One electron in S₂O₄⁶³⁺, with neighbouring nuclei 0.8 bohr apart

Nuclei of charges 16, 16, 8, 8, 8 and 8 are fixed at the corners ±x, ±y and ±z of a regular octahedron of edge 0.8 bohr. In atomic units and in the continuum, an electron has h = −∇²/2 − Σ Zₖ/rₖ. Bound its lowest level E.

Final and intermediate bounds are rounded outwards (lower ones down, upper ones up), with their coefficients rounded in the safe direction and distances between nuclei down. Gaps come from the printed bounds.

1. The united atom. With kinetic shares 1/4, 1/4, 1/8, 1/8, 1/8, 1/8, h is an average of atoms of charge 64, so E ≥ −64²/2 = −2048.

2. A ball around each nucleus. For any vector field F, −∇² ≥ div F − F². Take F outward, of size Z(1 − x²) with x = r/a, in disjoint balls of radius a, and zero outside. In a ball that leaves the potential −W, with W ≤ Z²(1 − x²)²/2 + 2Zx/a + Σ Zₖ/(dₖ − ax), summed over the other nuclei at distances dₖ. That sum is convex, so it lies below its chord. The resulting quartic is convex for x ≥ 0.6, and below that x² − x⁴/2 ≥ 0.82x². Outside the balls the attraction is harmonic, so it peaks on a surface, where it's below W. Hence E ≥ −max W.
Nuclei 1 and 2, a = 0.4: the chord runs from 32/0.8 + 16/1.131 ≤ 54.15 to 32/0.4 + 16/0.731 ≤ 101.9, so
W ≤ 182.15 + 127.8x − 256x² + 128x⁴ ≤ max(182.15 + 127.8²/(4·209.92), 181.95) ≤ 201.7.
Nuclei 3, 4, 5 and 6, a = 0.4: the chord runs from 48/0.8 + 8/1.131 ≤ 67.08 to 48/0.4 + 8/0.731 ≤ 131.0, so
W ≤ 99.08 + 104.0x − 64x² + 32x⁴ ≤ max(99.08 + 0.6·104.0 − 0.36·52.48, 171.08) ≤ 171.1.
So E ≥ −201.7.

3. A trial state. Put e^(−s) at nucleus 1, with s = 16r. Its kinetic energy is (1/2)·16², and its potential is 16·v(s), with v = 1/s − (1/s + 1)e^(−2s).
Charge 16 at the centre: v = 1.
Charge 32 at distance 0.8: s = 12.8 and v ≥ 0.078124.
Charge 16 at distance 0.8√2: s ≤ 18.102 and v ≥ 0.055242.
So E ≤ (1/2)·16² − 16·(16 + 32·0.078124 + 16·0.055242) ≤ −182.1.

Result: −201.7 ≤ E ≤ −182.1. Relative to the trial state's total binding, 182.1, the gaps are 1025% (united atom) and 10.8% (balls). The nuclei repel by 1280/0.8 + 384/(0.8√2) ≥ 1939.4, so the total is at least 1737.7, above the −128 of separated nuclei.

Second case. Nuclei of charges 16, 16, 8, 8, 8 and 8 are fixed at the corners ±x, ±y and ±z of a regular octahedron of edge 1.2 bohr.

1. The united atom. As in the last case.

2. A ball around each nucleus.
Nuclei 1 and 2, a = 0.6: the chord runs from 32/1.2 + 16/1.697 ≤ 36.10 to 32/0.6 + 16/1.097 ≤ 67.92, so
W ≤ 164.1 + 85.16x − 256x² + 128x⁴ ≤ max(164.1 + 85.16²/(4·209.92), 121.26) ≤ 172.8.
Nuclei 3, 4, 5 and 6, a = 0.6: the chord runs from 48/1.2 + 8/1.697 ≤ 44.72 to 48/0.6 + 8/1.097 ≤ 87.30, so
W ≤ 76.72 + 69.25x − 64x² + 32x⁴ ≤ max(76.72 + 0.6·69.25 − 0.36·52.48, 113.97) ≤ 114.0.
So E ≥ −172.8.

3. A trial state. Put e^(−s) at nucleus 1, with s = 16r. Its kinetic energy is (1/2)·16², and its potential is 16·v(s), with v = 1/s − (1/s + 1)e^(−2s).
Charge 16 at the centre: v = 1.
Charge 32 at distance 1.2: s = 19.2 and v ≥ 0.052083.
Charge 16 at distance 1.2√2: s ≤ 27.153 and v ≥ 0.036828.
So E ≤ (1/2)·16² − 16·(16 + 32·0.052083 + 16·0.036828) ≤ −164.0.

Result: −172.8 ≤ E ≤ −164.0. Relative to the trial state's total binding, 164.0, the gaps are 1149% (united atom) and 5.4% (balls). The nuclei repel by 1280/1.2 + 384/(1.2√2) ≥ 1292.9, so the total is at least 1120.1, above the −128 of separated nuclei.

Third case. Nuclei of charges 16, 16, 8, 8, 8 and 8 are fixed at the corners ±x, ±y and ±z of a regular octahedron of edge 2 bohr.

1. The united atom. As in the last case.

2. A ball around each nucleus.
Nuclei 1 and 2, a = 1: the chord runs from 32/2 + 16/2.828 ≤ 21.66 to 32 + 16/1.828 ≤ 40.76, so
W ≤ 149.66 + 51.1x − 256x² + 128x⁴ ≤ max(149.66 + 51.1²/(4·209.92), 72.76) ≤ 152.8.
Nuclei 3, 4, 5 and 6, a = 1: the chord runs from 48/2 + 8/2.828 ≤ 26.83 to 48 + 8/1.828 ≤ 52.38, so
W ≤ 58.83 + 41.55x − 64x² + 32x⁴ ≤ max(58.83 + 41.55²/(4·52.48), 68.38) ≤ 68.4.
So E ≥ −152.8.

3. A trial state. Put e^(−s) at nucleus 1, with s = 16r. Its kinetic energy is (1/2)·16², and its potential is 16·v(s), with v = 1/s − (1/s + 1)e^(−2s).
Charge 16 at the centre: v = 1.
Charge 32 at distance 2: s = 32 and v ≥ 0.031249.
Charge 16 at distance 2√2: s ≤ 45.255 and v ≥ 0.022097.
So E ≤ (1/2)·16² − 16·(16 + 32·0.031249 + 16·0.022097) ≤ −149.6.

Result: −152.8 ≤ E ≤ −149.6. Relative to the trial state's total binding, 149.6, the gaps are 1269% (united atom) and 2.1% (balls). The nuclei repel by 1280/2 + 384/(2√2) ≥ 775.7, so the total is at least 622.9, above the −128 of separated nuclei.